Proving the ground-state spin of a seven-site cluster with 13 bonds as a hopping varies

The seven sites have one orbital each, and the 13 bonds are 1–2–3–4–5–6, 1–4, 1–5, 1–7, 2–4, 2–5, 3–5, 4–6 and 4–7. The Hamiltonian is H = −t Σ hᵢⱼ + U Σ nᵢ↑nᵢ↓, where hᵢⱼ = Σσ (c†ᵢσ cⱼσ + h.c.) hops along a bond. Here t = −1 and U = 8, so energies are in units of |t|.

Let H(λ) be this Hamiltonian with the hopping on 4–6 multiplied by λ. E(S) is the finite model's lowest energy with four electrons and total spin S. Which spin is lowest at each point of 0.2 ≤ λ ≤ 1?

Lower bounds are rounded down, intervals where the spin is proved are rounded inwards, and those that contain a crossing outwards. Percentages come from the printed intervals.

Values on a grid prove nothing in between, but each E is a minimum of functions linear in λ, and so is concave. It therefore lies above the chord through any two lower bounds, between their points, and below the straight line ⟨H(λ)⟩ of any one trial state, whose slope is that state's hopping energy on the scaled bonds per unit λ. The lower bounds below come from verified Cholesky factorizations (the numbers of multiplets are 196 for S = 0 and 210 for S = 1; 0.1 s in all), and the lines from the lowest state at each point, rounded upwards.

λ | E(0) ≥ | line above E(0) | E(1) ≥ | line above E(1) | other spins ≥
0.2 | −5.3264 | −5.2988 − 0.1373λ | −5.3888 | −5.3787 − 0.0499λ | −5.1207
0.5 | −5.4155 | −5.1954 − 0.4398λ | −5.4362 | −5.3029 − 0.2663λ | −5.1264
0.6 | −5.4634 | −5.1527 − 0.5177λ | −5.4664 | −5.2635 − 0.3379λ | −5.1435
0.617 | −5.4723 | −5.1453 − 0.5299λ | −5.4722 | −5.2562 − 0.3499λ | −5.1472
0.7 | −5.5187 | −5.1088 − 0.5853λ | −5.5037 | −5.218 − 0.4079λ | −5.1681
1 | −5.7190 | −4.9787 − 0.7401λ | −5.6559 | −5.0542 − 0.6015λ | −5.2828

The lines above E(0) from λ = 0.7 and 1 meet at λ ≈ 0.8404, at a height of −5.6007. The nearest rival chord, under E(1), is at −5.5749 there and clears both ends too, so S = 0 on that whole interval. Between λ = 0.7 and 0.617, the chord under E(1) minus the line −5.1088 − 0.5853λ above E(0) goes from 0.01481 to −0.0022699, which gives S = 0 from 0.7 down to 0.629. The points were chosen one at a time, each near the middle of a long stretch that was still open. Using every interval's chords and the lines from its two ends, they decide this much:

point added | proved | share of the range left open
0.2 and 1 | S = 1 on (0.2, 0.341); S = 0 on (0.846, 1) | 63%
0.5 | S = 1 on (0.2, 0.56); S = 0 on (0.791, 1) | 29%
0.7 | S = 1 on (0.2, 0.582); S = 0 on (0.641, 1) | 7.4%
0.6 | S = 1 on (0.2, 0.613); S = 0 on (0.622, 1) | 1.1%
0.617 | S = 1 on (0.2, 0.6157); S = 0 on (0.6168, 1) | 0.14%

The triplet and the singlet cross somewhere in 0.6157 ≤ λ ≤ 0.6168. At λ = 0.617 their lines' slopes are −0.3499 and −0.5299, so raising λ favours the singlet.